He⁺ in a harmonic well, odd in z: finding a lower bound with a short, complete proof

An electron moves at distance r from a charge 2 fixed at the origin, and at distance ρ from the z axis. A harmonic trap centred on the origin has frequency 8 along z and 0 across. E is the lowest level with angular momentum 0 about the z axis that is odd in z. In atomic units
  H = −∇²/2 + V, with V = 32z² − 2/r.
A large variational calculation gives E ≈ 9.87813 (computed), and the continuum for this symmetry starts at 12. The task is to prove a lower bound without a basis set, and to find an upper bound.

The configurations are 0 ≤ ρ ≤ r, and V = −2/r + 32r² − 32ρ². The lowest state is unique and has no nodes beyond those that its symmetry forces, so it is χ times a function of r and ρ, where χ = z. As ∇²χ = 0, ∇²(χf) = χΔf, where Δf = ∇²f + 2∇χ·∇f/χ. Then
  |∇r|² = 1, |∇ρ|² = 1, ∇r·∇ρ = ρ/r, Δr = 4/r, Δρ = 1/ρ.

The local energy of φ = χ exp(−S) is
  W = Hφ/φ = V + ΔS/2 − |∇S|²/2.
For any state ψ of this form, integration by parts gives ⟨ψ|H − W|ψ⟩ = ∫|∇ψ − ψ∇φ/φ|²/2 ≥ 0, so E ≥ inf W (Barta's inequality). Here S must be finite inside the region. It may have cusps, but no kink across a surface, which would add a delta function to W. To be checked by hand, the proof must be short, so allow at most 25 terms in the numerator of W minus a constant, as one fraction in r and ρ. Limits are for ε → 0⁺. Proved bounds are rounded outwards, the window comes from the printed bounds, and its percentage is rounded up.

A beam search adds simple terms to S one at a time, within that limit, with constants sized from the variational calculation. At each step it keeps up to three forms of S, judged by their gap to the computed E and the length of the numerator, and in all it tries about 180. The steps below retrace the winning form, and show in hindsight that all but the last fall short of the final bound. Each new term is compared with others that are picked afterwards, from those that do clearly worse, or from the best few of those that are too long for the search.

Start with S = αr, for which
  W = 2(α − 1)/r − α²/2 + 32r² − 32ρ².
A search over simple configurations finds one that bounds inf W from above.
  At r = 1/ε, ρ = 1/ε (far away, perpendicular to the axis), W tends to W₁ = −α²/2.
So inf W ≤ W₁ = −α²/2. Whatever the coefficients, that is at most 0.

Some candidates for a term βf, with all the coefficients optimized (computed):
  f | terms in the numerator | best β | inf W
  ρ⁴/(2 + r²) | 28 | no gain (meaning under about 1% of what is left to gain)
  ρ⁶/r⁵ | 9 | −1.6 | −0.3
  r² − ρ² | 6 | 3.2 | 8.7
  ρ⁴/r³ | 9 | −1.9 | −0.2
The winning form has f = r² − ρ², for which Δf = 6, so that S = αr + β(r² − ρ²) and
  W = 2(α − 1)/r + 3β + 32r² − 2(β² + 16)ρ² − (α + 2βr)²/2 + 2βρ²(α + 2βr)/r.
A search over simple configurations finds a few that bound inf W from above.
  At r = 1/ε, ρ = 1/ε (far away, perpendicular to the axis), W tends to W₁ = 3β − α²/2.
  At r = 0.4, ρ = 0 (along the axis), W is W₂ = −α²/2 − 4αβ/5 − 8β²/25 + 5α + 3β + 3/25.
So inf W ≤ W₁/5 + 4W₂/5 = −α²/2 − 16αβ/25 − 32β²/125 + 4α + 3β + 12/125, which is concave. Whatever the coefficients, that is at most 9.05.

Some candidates for a term γf, with all the coefficients optimized (computed):
  f | terms in the numerator | best γ | inf W
  r(r² − ρ²)/(1 + r) | 17 | 1.6 | 9.44
  (r² − ρ²)²/r² | 12 | −0.27 | 9.09
  (r² − ρ²)²/(0.5 + r)³ | 36 | −1.1 | 9.03
  ln(0.5 + ρ²) | 14 | 0.34 | 9.57
  r²/(1 + r) | 14 | 0.40 | 8.75
  ρ³/r | 13 | no gain
The winning form has f = ln(0.5 + ρ²), for which Δf = 8/(1 + 2ρ²)², so that S = αr + β(r² − ρ²) + γ ln(0.5 + ρ²).
The optimum has α ≈ 1.00, β ≈ 3.50 and γ ≈ 0.345. To leave room to round the coefficients, aim for E ≥ 9.54. No short proof of that is found, so settle for E ≥ 9.5. The best bound proved along the way is E ≥ 9.54, with S = r + 7(r² − ρ²)/2 + ln(0.5 + ρ²)/3, but its proof is not short enough to check by hand.

Round the coefficients to fractions one at a time, optimizing the rest again. Repeat with larger denominators, and keep the shortest proof found. With S = r + 7(r² − ρ²)/2 + 9 ln(0.5 + ρ²)/25,
  ∂S/∂r = 1 + 7r
  ∂S/∂ρ = 18ρ/(25(0.5 + ρ²)) − 7ρ = −ρ(139 + 350ρ²)/(25(1 + 2ρ²))
  ΔS = 4/r + 21 + 36/(25(0.5 + ρ²)) − 36ρ²/(25(0.5 + ρ²)²)
Multiply W − 9.5 by D = 1250r(1 + 2ρ²)², which is positive, one part at a time:
  D(V − 9.5) = −2500 − 11875r − 10000ρ² + 40000r³ − 87500rρ² − 10000ρ⁴ + 160000r³ρ² − 207500rρ⁴ + 160000r³ρ⁴ − 160000rρ⁶
  DΔS/2 = 2500 + 14925r + 10000ρ² + 52500rρ² + 10000ρ⁴ + 52500rρ⁴
  D|∇S|²/2 = 625r(1 + 2ρ²)²(1 + 7r)² − 50ρ²(1 + 2ρ²)(1 + 7r)(139 + 350ρ²) + rρ²(139 + 350ρ²)²
    = 625r + 8750r² − 6950ρ² + 30625r³ − 26829rρ² + 35000r²ρ² − 31400ρ⁴ + 122500r³ρ² − 120000rρ⁴ + 35000r²ρ⁴ − 35000ρ⁶ + 122500r³ρ⁴ − 122500rρ⁶
  N = D(W − 9.5) = 2425r − 8750r² + 6950ρ² + 9375r³ − 8171rρ² − 35000r²ρ² + 31400ρ⁴ + 37500r³ρ² − 35000rρ⁴ − 35000r²ρ⁴ + 35000ρ⁶ + 37500r³ρ⁴ − 37500rρ⁶
Put ρ = rv, with r ≥ 0 and 0 ≤ v ≤ 1. Then
  N = 2425r − 8750r² + 9375r³ + 6950r²v² − 8171r³v² − 35000r⁴v² + 37500r⁵v² + 31400r⁴v⁴ − 35000r⁵v⁴ − 35000r⁶v⁴ + 37500r⁷v⁴ + 35000r⁶v⁶ − 37500r⁷v⁶
Rounding each coefficient down gives N ≥ 10Q, where
  Q = rQ₁
  Q₁ = 242 − 875r + 937r² + 695rv² − 818r²v² − 3500r³v² + 3750r⁴v² + 3140r³v⁴ − 3500r⁴v⁴ − 3500r⁵v⁴ + 3750r⁶v⁴ + 3500r⁵v⁶ − 3750r⁶v⁶
    = 10r²v²(1 − v²)(2 − 3r)²(30 + 7rv² + 35r²v²) + (106 + 99rv² + 104r²v²)(3 − 7r + 5rv²)²/6 + 99v²(1 − 2r²)²(1 − v²)/2 + (1 − r)²(133 + 33rv² + 103r²v⁴ + 132r²v⁶)/2 + v⁶(7 − 13r²)²/3 + r²v²(1 − v²)(7 + 18r + 3v² + 6rv² + 420r³v² + 3600r⁴v²)/6 + (1 − v²)³(99 + 29r² + 6r⁴v²)/6 + 5r⁴v²/3 + v⁶/6 + 17r⁴v⁴/6 + r³v⁶/2 + 4r⁴v⁶/3 + r⁴v⁸
In the final forms, every term is a product of squares and of factors that are nonnegative in the allowed ranges, so W ≥ 9.5 everywhere, and E ≥ 9.5.

For an upper bound, try ψ = χP exp(−S), with S = αr and P a polynomial. With the parameters optimized (computed), a constant polynomial gives 12.718. Add up to three more terms, one at a time, for as long as each closes at least 5% of the gap to the computed E and leaves the working short.
For the first of them, eight candidates are tried. The best, and a few of those that do clearly worse, would give:
  r: 11.828
  r² − ρ²: 11.673
  ρ²: 11.248
Keep ρ².
The other seven are tried for the next term, and are listed in the same way:
  r: 10.879
  r² − ρ²: 11.067
  ρ⁴: 11.197
Keep r.
The other six are tried for the next term, and are listed in the same way:
  r⁴: 10.614
  ρ⁴: 10.393
  r²: 10.573
  rρ²: 10.584
Keep ρ⁴.

Take S = 7r and P = 1 − 8ρ² − 24r − 192ρ⁴. By the variational principle E ≤ ⟨WP² + |∇P|²/2⟩/⟨P²⟩, where ⟨X⟩ is the mean of X with weight |χ|² exp(−2S). Here
  W = V + ΔS/2 − |∇S|²/2 = 12/r − 49/2 + 32r² − 32ρ²
  P² = 1 − 48r + 576r² − 16ρ² + 384rρ² − 320ρ⁴ + 9216rρ⁴ + 3072ρ⁶ + 36864ρ⁸
  |∇P|²/2 = 288 + 384ρ²/r + 128ρ² + 18432ρ⁴/r + 12288ρ⁴ + 294912ρ⁶
Averaged over directions with weight |χ|², ρ² → 2r²/5, ρ⁴ → 8r⁴/35, ρ⁶ → 16r⁶/105, ρ⁸ → 128r⁸/1155 and ρ¹⁰ → 256r¹⁰/3003. The radial integral has the weight r⁴, with r from 0 to ∞. Every integrand is then a polynomial times an exponential, and ∫rⁿ exp(−kr) = n!/kⁿ⁺¹.
With the exact means, ⟨P²⟩ ≈ 203.468 and ⟨WP² + |∇P|²/2⟩ ≈ 2116.75, which proves E ≤ 10.404.

Together, 9.5 ≤ E ≤ 10.404, a window of 0.904. The continuum for this symmetry starts at 12, so the state is bound, and the window is at most 57% of its binding energy.